Onsager's bound for 43 ions in a round harmonic trap

43 classical point ions move in three dimensions: 10 of kind A (charge q = 2, stiffness s = 1), 30 of kind B (charge q = 1, stiffness s = 4) and 3 of kind C (charge q = 1, stiffness s = 8). A pair at distance r has the energy qq′/r, and the trap gives each particle qsρ²/2, where ρ is its distance from the centre. Enclose the lowest energy E₀.

Bounds are rounded outwards (lower ones down, upper ones up). Percentage gaps come from the printed bounds.

Onsager's idea is to smear each charge over a ball of radius a. By Newton's theorem that can only lower the repulsions, and it adds the self-energy 3q²/(5a). The result is a charged fluid, whose energy is convex in its density, so it can't lie below the fluid's equilibrium.

The fluid. A layer that encloses the charge y balances at ρ³ = y/s, and adds (3/2)(sy²)^(1/3) per unit charge, whose integral is 0.9(sy⁵)^(1/3). Stiffer kinds lie inside, with empty gaps between them.
kind | y | ρ | energy
C | 0 to 3 | 0 to 0.721 | 11.23
B | 3 to 33 | 0.909 to 2.021 | 476.13
A | 33 to 53 | 3.208 to 3.756 | 367.47
The total is 854.83.

Smearing also raises a particle's trap energy by (3/10)qsa². The two costs are least at a³ = q/s, when the ball has the fluid's density, and then total 0.9q²/a. The table uses the unrounded a.
kind | a | cost each | cost in all
A | 1.2599 | 2.85732 | 28.57
B | 0.63 | 1.42866 | 42.86
C | 0.5 | 1.8 | 5.40
Subtracting 76.83 gives E₀ ≥ 778.0.

The best of 300 numerical descents gives 778.0 ≤ E₀ ≤ 788.6. Its particles lie at these ρ:
kind | fluid | crystal | 2a | median distance to the nearest particle of any kind
A | 3.21–3.76 | 10 at 3.40–3.41 | 2.52 | 2.00
B | 0.91–2.02 | 30 at 1.40–1.63 | 1.26 | 1.00
C | 0.00–0.72 | 3 at 0.42 | 1.00 | 0.73

Overlapping balls account for 2.2% of the gap (uncertified, from unrounded values): 83 BB pairs within 1.26, the closest at 0.99 (1.7%) and 3 CC pairs within 1.00, the closest at 0.73 (0.5%). The rest is the smeared crystal's energy above the fluid's. Relative to the correlation energy, 66.23, by which the crystal undercuts the 854.83 of the fluid, the gap is 16%. Other shapes, each at its best size, do no better:
smearing | lower bound | gap
hollow spheres | 774.1 | 22%
Gaussian clouds | 775.3 | 20%
balls of one radius, 0.764 | 768.7 | 30%

By the virial theorem the trap holds a third of E₀, so in any ground state its energy is between 259.3 and 262.9.